The best order of 6 unequal ions in a linear harmonic trap

6 classical particles move on the x axis: 4 of kind A (charge q = 1, trap energy 0.5x²), 1 of kind B (charge q = 4, trap energy 2x²) and 1 of kind C (charge q = 9, trap energy 4.5x²). A pair at distance r adds qq′/r. Find the order in the ground state, and enclose its energy E₀.

Bounds, including the cost of other orders, are rounded outwards (lower ones down, upper ones up), and the closest rival's energy down and its slack up. Percentages come from the printed bounds.

Clusters first. Write each trap energy as kx²/2. The k total 17, so Lagrange's identity bounds the trap energy below by Σ_pairs kk′r²/34, and each pair can be minimized alone.
pair | number | energy | best r | minimum
AA | 6 | (1/34)r² + 1/r | 2.571 | 0.5834
AB | 4 | (2/17)r² + 4/r | 2.571 | 2.3335
AC | 4 | (9/34)r² + 9/r | 2.571 | 5.2503
BC | 1 | (18/17)r² + 36/r | 2.571 | 21.0012
So E₀ ≥ 54.83. The sum of a triple's three such pair energies has the minimum (certified as below) AAA 1.953 (×4), ABA 5.563 (×6), ACA 11.434 (×6), ACB 29.816 (×4). Each pair lies in 4 triples, and dividing the total by 4 gives E₀ ≥ 57.26. The 15 clusters of 4, divided by 6, give 60.22. The 6 clusters of 5, divided by 4, give 62.36.

In a fixed order each pair energy is convex in x′ − x, so it lies above its tangent at trial positions, a constant force qq′/r². The particles then decouple. With G the net force on one from the others, minimizing kx²/2 − Gx gives E ≥ E_trial − Σ (kx − G)²/(2k) for that whole order. Take AAACBA at −3.28, −2.5, −1.8, −0.29, 1.76, 3.1. For each later particle, a row gives the distance, the pair energy and the force on that particle.
A₁ | 0.78, 1.28205, 1.6437 | 1.48, 0.67568, 0.4565 | 2.99, 3.01003, 1.0067 | 5.04, 0.79365, 0.1575 | 6.38, 0.15674, 0.0246
A₂ | 0.7, 1.42857, 2.0408 | 2.21, 4.0724, 1.8427 | 4.26, 0.93897, 0.2204 | 5.6, 0.17857, 0.0319
A₃ | 1.51, 5.96026, 3.9472 | 3.56, 1.1236, 0.3156 | 4.9, 0.20408, 0.0416
C₄ | 2.05, 17.56098, 8.5663 | 3.39, 2.65487, 0.7831
B₅ | 1.34, 2.98507, 2.2277
particle | G | kx | slack
A₁ | −3.289 | −3.28 | 4.1×10⁻⁵
A₂ | −2.4921 | −2.5 | 3.1×10⁻⁵
A₃ | −1.8071 | −1.8 | 2.5×10⁻⁵
C₄ | −2.5528 | −2.61 | 0.00018
B₅ | 7.0321 | 7.04 | 7.8×10⁻⁶
A₆ | 3.1089 | 3.1 | 4.0×10⁻⁵
The rows' pair energies sum to 5.91815 + 6.61851 + 7.28794 + 20.21585 + 2.98507, and the trap adds 21.50285. The minimum for AAACBA is therefore in [64.52804, 64.52837].

trial for AAACBA | lower | upper | gap/E₀
equal spacing 1.3 from −3.75, matched to the equilibrium | 19 | 72 | 82%
equilibrium rounded to 0.1 | 64.43 | 64.55 | 0.19%
equilibrium rounded to 0.01 | 64.52804 | 64.52837 | 0.00051%
equilibrium rounded to 0.001 | 64.528229 | 64.528263 | 5.3×10⁻⁵%
Measured from the final upper bound, the cluster bounds leave 15%, 11%, 6.7% and 3.4%.

The closest rival, AABCAA, taken at −3.29, −2.49, −1.35, 0.64, 2.29, 3.13, has the unbalanced forces 0.026, −0.019, −0.051, 0.075, −0.024, −0.006, so it can't go below its energy less its slack, 64.5707 − 0.0015 = 64.5692. Certifying all 15 orders (up to reflection) at their equilibria, in interval arithmetic, took 0.02 s.
rank | order | spacings | E, at least
1 | AAACBA | 0.78, 0.70, 1.51, 2.05, 1.34 | 64.528258
2 | AABCAA | 0.80, 1.14, 1.99, 1.65, 0.84 | 64.5704
3 | AACABA | 0.84, 1.64, 1.44, 1.06, 1.32 | 64.831
4 | AAACAB | 0.78, 0.70, 1.51, 1.47, 1.11 | 65.157
5 | AAAACB | 0.75, 0.65, 0.63, 1.43, 2.13 | 65.391
6 | AAABCA | 0.76, 0.66, 1.03, 1.96, 1.89 | 65.471
7 | AABACA | 0.79, 1.12, 1.03, 1.42, 1.88 | 65.480
8 | AACAAB | 0.84, 1.64, 1.39, 0.61, 1.03 | 65.72
9 | ABAACA | 1.30, 0.98, 0.59, 1.37, 1.88 | 66.01
10 | ACAAAB | 1.88, 1.34, 0.57, 0.56, 1.00 | 67.03
11 | AAABAC | 0.75, 0.65, 1.01, 1.00, 1.41 | 67.12
12 | AAAABC | 0.74, 0.62, 0.59, 0.97, 1.94 | 67.30
13 | AABAAC | 0.78, 1.10, 0.95, 0.58, 1.36 | 67.40
14 | ABAAAC | 1.28, 0.95, 0.55, 0.56, 1.34 | 68.06
15 | BAAAAC | 0.97, 0.54, 0.52, 0.54, 1.32 | 69.17
The first equilibrium's energy is at most 64.528259. So 64.528258 ≤ E₀ ≤ 64.528259, and the ground state is AAACBA. Any inequivalent order costs at least 0.042 more, about 0.065% of E₀.